Casimir bounds for Cr₁₄ as a 14-site fragment of the triangular lattice

All 14 sites are Cr³⁺ (s = 3/2). H = Σ J Sᵢ·Sⱼ over 21 bonds (model values, cm⁻¹):
J = 10 on 1–2, 1–3, 2–3, 4–6, 5–6, 5–9, 6–9, 6–10, 9–10, 9–11, 12–13, 12–14, 13–14
J = 6 on 3–5, 4–7, 5–8, 6–7, 7–10, 8–9, 8–11, 10–12
Bound E₀, the lowest of its 2.7×10⁸ energies, by splitting H into solvable pieces.

Bounds are rounded outwards (lower ones down, upper ones up). Gaps, the slack and its shares come from the printed numbers.

If H is a sum of pieces, E₀ is at least the sum of their lowest eigenvalues. S(A) sums the spins on the sites A, so S(A)² = Σ s(s+1) + 2Σ Sᵢ·Sⱼ. Two such spins of sizes a and b, coupled to c (written a ⊗ b → c), have S(A)·S(B) = [c(c+1) − a(a+1) − b(b+1)]/2. Images are under the 8 symmetries generated by (13 14), (1 2) and (1 13)(2 14)(3 12)(4 11)(5 10)(6 9)(7 8).

Minimizing each bond, E₀ ≥ −13×10×(3/2)×(3/2 + 1) − 8×6×(3/2)×(3/2 + 1) = −667.5. That would need S₆·S(4,5,7,9,10) = −5×3.75 = −18.75, below its minimum −12.75.

A star is a site with some of its neighbours. A linear program shares the couplings among stars:
  5 S₆·S(4,5,7,9,10) ≥ −5×(3/2)×(15/2 + 1) = −63.75; likewise S₉·S(5,6,8,10,11)
  5 S₅·S(3,6,8,9) ≥ −5×(3/2)×(6 + 1) = −52.5; likewise S₁₀·S(6,7,9,12)
  S₃·S(1,2,5) ≥ −(3/2)×(9/2 + 1) = −8.25; likewise S₁₂·S(10,13,14)
  S₇·S(4,6,10) ≥ −(3/2)×(9/2 + 1) = −8.25; likewise S₈·S(5,9,11)
  5 S₁·S(2,3) ≥ −5×(3/2)×(3 + 1) = −30; likewise S₂·S(1,3), S₁₃·S(12,14) and S₁₄·S(12,13)
  4 S₃·S(1,2) ≥ −4×(3/2)×(3 + 1) = −24; likewise S₁₂·S(13,14)
  5 S₄·S(6,7) ≥ −5×(3/2)×(3 + 1) = −30; likewise S₁₁·S(8,9)
Pairs in several pieces get their full J: 2×5 = 10 on 1–2, 4–6, 5–6, 5–9, 6–9; 5 + 4 + 1 = 10 on 1–3; 5 + 1 = 6 on 3–5, 4–7, 5–8, 6–7 (and pairs equivalent by symmetry). So E₀ ≥ −2×63.75 − 2×52.5 − 2×8.25 − 2×8.25 − 4×30 − 2×24 − 2×30 = −493.5. No weights do better: ⟨Sᵢ·Sⱼ⟩ = −3 on 1–2, 1–3, 2–3, 12–13, 12–14, 13–14; −2.25 on 3–5, 4–6, 5–6, 5–8, 6–7, 6–9, 7–10, 8–9, 9–10, 9–11, 10–12; −3.75 on 4–7, 5–9, 6–10, 8–11 obeys all such inequalities at this energy. But it makes S(1,2,3)² = 11.25 + 2×(−3×3) = −6.75, below its minimum 0.75.

Adding triangles:
  5 S₅·S(3,6,8,9) ≥ −5×(3/2)×(6 + 1) = −52.5; likewise S₁₀·S(6,7,9,12)
  5 S(1,2,3)² ≥ 5×(1/2)×(3/2) = 3.75; likewise S(12,13,14)²
  3 S(4,6,7)² ≥ 3×(1/2)×(3/2) = 2.25; likewise S(8,9,11)²
  S₅·S(3,8) ≥ −(3/2)×(3 + 1) = −6; likewise S₁₀·S(7,12)
  2.5 S(5,6,9)² ≥ 2.5×(1/2)×(3/2) = 1.875; likewise S(6,9,10)²
  4 S₄·S₆ ≥ −4×(3/2)×(3/2 + 1) = −15; likewise S₉·S₁₁
Pairs in several pieces get their full J: 5 + 1 = 6 on 3–5, 5–8; 6 + 4 = 10 on 4–6; 2×5 = 10 on 5–6, 5–9, 6–9 (and pairs equivalent by symmetry). Subtract the squares' s(s+1) terms, 63×3.75 = 236.25. So E₀ ≥ −2×52.5 + 2×3.75 + 2×2.25 − 2×6 + 2×1.875 − 2×15 − 236.25 = −367.5. Bicliques such as S(4,10)·S(6,7) gain nothing.

S(A)², S(B)² and S(A)·S(B) commute, so mixed pieces are solvable too, bonded or not:
  6 S₅·S(3,6,8,9) + 0.75 S(3,6,8,9)² is least at 3/2 ⊗ 6 → 9/2: 6×(−10.5) + 0.75×42 = −31.5 [2 images]
  4 S(5,10)·S(6,9) + 3.5 S(6,9)² is least at 3 ⊗ 2 → 1: 4×(−8) + 3.5×6 = −11
  5 S(1,2,3)² ≥ 5×(1/2)×(3/2) = 3.75; likewise S(12,13,14)²
  3 S₄·S(6,7) + 0.75 S(6,7)² is least at 3/2 ⊗ 3 → 3/2: 3×(−6) + 0.75×12 = −9 [2 images]
  3 S₇·S(4,6) + 3.5 S(4,6)² is least at 3/2 ⊗ 1 → 1/2: 3×(−2.5) + 3.5×2 = −0.5 [2 images]
  −1.5 S₃·S₆ ≥ −1.5×(3/2)×(3/2) = −3.375; likewise S₉·S₁₂
  −1.5 S₃·S₈ ≥ −1.5×(3/2)×(3/2) = −3.375; likewise S₇·S₁₂
  −1.5 S₃·S₉ ≥ −1.5×(3/2)×(3/2) = −3.375; likewise S₆·S₁₂
  −1.5 S₆·S₈ ≥ −1.5×(3/2)×(3/2) = −3.375; likewise S₇·S₉
Pairs in several pieces get their full J: 1.5 − 1.5 = 0 on 3–6, 3–8, 3–9, 6–8; 7 + 3 = 10 on 4–6; 2×3 = 6 on 4–7; 6 + 4 = 10 on 5–6, 5–9; 3 + 2×1.5 = 6 on 6–7; 7 + 2×1.5 = 10 on 6–9 (and pairs equivalent by symmetry). Subtract the squares' s(s+1) terms, 60×3.75 = 225. So E₀ ≥ −2×31.5 − 11 + 2×3.75 − 2×9 − 2×0.5 − 2×3.375 − 2×3.375 − 2×3.375 − 2×3.375 − 225 = −337.5.

Any state's mean energy bounds E₀ from above. A collinear state with 3, 6, 7, 8, 9, 12 down frustrates 1–2, 6–7, 6–9, 8–9, 13–14 and gives −10×22.5 − 6×13.5 + 2×13.5 + 3×22.5 = −211.5. In a coupled state Sᵢ acts as gᵢS(A) (projection theorem), with g = 1 at first. Joining A to B adds the energy K times the product S(A)·S(B), where K = Σ J gᵢgⱼ over the bonds between them:
  Align S(4,10) to 3: g = 1/2.
  Align S(8,9) to 3: g = 1/2, inner bonds 6×2.25 = 13.5.
  S₁₃ with S₁₄, 3/2 ⊗ 3/2 → 1: product (2 − 3.75 − 3.75)/2 = −2.75, K = 10, energy −27.5; g scales by 1/2 and 1/2.
  S₁ with S₂, 3/2 ⊗ 3/2 → 1: product (2 − 3.75 − 3.75)/2 = −2.75, K = 10, energy −27.5; g scales by 1/2 and 1/2.
  S(8,9) with S₁₁, 3 ⊗ 3/2 → 3/2: product (3.75 − 12 − 3.75)/2 = −6, K = 6×(1/2) + 10×(1/2) = 8, energy −48; g scales by (12 − 6)/3.75 = 8/5 and −3/5.
  S(1,2) with S₃, 1 ⊗ 3/2 → 1/2: product (0.75 − 2 − 3.75)/2 = −2.5, K = 2×10×(1/2) = 10, energy −25; g scales by (2 − 2.5)/0.75 = −2/3 and 5/3.
  S(1,2,3) with S₆, 1/2 ⊗ 3/2 → 2: product (6 − 0.75 − 3.75)/2 = 0.75, K = 0, energy 0; g scales by (0.75 + 0.75)/6 = 1/4 and 3/4.
  S(1,2,3,6) with S(8,9,11), 2 ⊗ 3/2 → 7/2: product (15.75 − 6 − 3.75)/2 = 3, K = 10×(3/4)×(4/5) = 6, energy 18; g scales by (6 + 3)/15.75 = 4/7 and 3/7.
  S(1,2,3,6,8,9,11) with S₅, 7/2 ⊗ 3/2 → 2: product (6 − 15.75 − 3.75)/2 = −6.75, K = 6×(5/21) + 10×(3/7) + 6×(12/35) + 10×(12/35) = 11.2, energy −75.6; g scales by (15.75 − 6.75)/6 = 3/2 and −1/2.
  S₁₂ with S(13,14), 3/2 ⊗ 1 → 1/2: product (0.75 − 3.75 − 2)/2 = −2.5, K = 2×10×(1/2) = 10, energy −25; g scales by (3.75 − 2.5)/0.75 = 5/3 and −2/3.
  S(1,2,3,5,6,8,9,11) with S₇, 2 ⊗ 3/2 → 7/2: product (15.75 − 6 − 3.75)/2 = 3, K = 6×(9/14) = 27/7, energy 81/7; g scales by (6 + 3)/15.75 = 4/7 and 3/7.
  S(4,10) with S(12,13,14), 3 ⊗ 1/2 → 5/2: product (8.75 − 12 − 0.75)/2 = −2, K = 6×(1/2)×(5/3) = 5, energy −10; g scales by (12 − 2)/8.75 = 8/7 and −1/7.
  S(1,2,3,5…9,11) with S(4,10,12,13,14), 7/2 ⊗ 5/2 → 1: product (2 − 15.75 − 8.75)/2 = −11.25, K = 2×10×(18/49)×(4/7) + 2×6×(3/7)×(4/7) + 10×(72/245)×(4/7) = 432/49, energy −4860/49.
So E₀ ≤ 13.5 − 2×27.5 − 48 − 2×25 + 18 − 75.6 + 81/7 − 10 − 4860/49 < −294.71, with S = 1.

method | certified E₀ | relative gap to −309.17
21 bonds | ≥ −667.50 | 116%
+ 96 stars | ≥ −493.50 | 60%
+ 8 triangles | ≥ −367.50 | 19%
+ 5 bicliques | ≥ −367.50 | 19%
17 pieces as above | ≥ −337.50 | 9.2%
best mixed pieces found on pairs, ≤ 6 connected sites, stars or bicliques (0.5 s) | ≥ −334.16 | 8.1%
SDP, ⟨O†O⟩ ≥ 0 for O linear in the spins (37 moments, <0.1 s) | ≥ −392.22 | 27%
SDP, O quadratic (1303 moments, 2 s) | ≥ −315.27 | 2.0%
collinear | ≤ −211.50 | 32%
coupled | ≤ −294.71 | 4.7%
matrix-product state (80 multiplets kept, S = 1, 4 s) | ≤ −309.17 | 0

Uncertified ⟨Sᵢ·Sⱼ⟩, averaged over images, in the matrix-product state (coupled state in brackets): −2.75 (−2.75) on 1–2, −1.20 (−1.25) on 1–3, −2.24 (−1.64) on 3–5, −3.03 (−2.68) on 4–6, −2.70 (−2.88) on 4–7, −2.34 (−2.39) on 5–6, −2.53 (−2.53) on 5–8, −2.39 (−2.34) on 5–9, 2.05 (2.09) on 6–7, 1.39 (1.80) on 6–9. The last split's slack, −309.17 + 337.5 = 28.33, divides among its pieces by how far their means in that state (from unrounded correlations) exceed their minima:
piece | mean | minimum | share with images
4 S(5,10)·S(6,9) + 3.5 S(6,9)² | −1.8 | −11 | 32%
3 S₇·S(4,6) + 3.5 S(4,6)² | 3.1 | −0.5 | 25%
−1.5 S₃·S₆ | −2.3 | −3.375 | 8%
−1.5 S₃·S₉ | −2.3 | −3.375 | 8%
5 S(1,2,3)² | 4.76 | 3.75 | 7%
−1.5 S₆·S₈ | −2.48 | −3.375 | 6%
−1.5 S₃·S₈ | −2.67 | −3.375 | 5%
6 S₅·S(3,6,8,9) + 0.75 S(3,6,8,9)² | −30.81 | −31.5 | 5%
3 S₄·S(6,7) + 0.75 S(6,7)² | −8.50 | −9 | 4%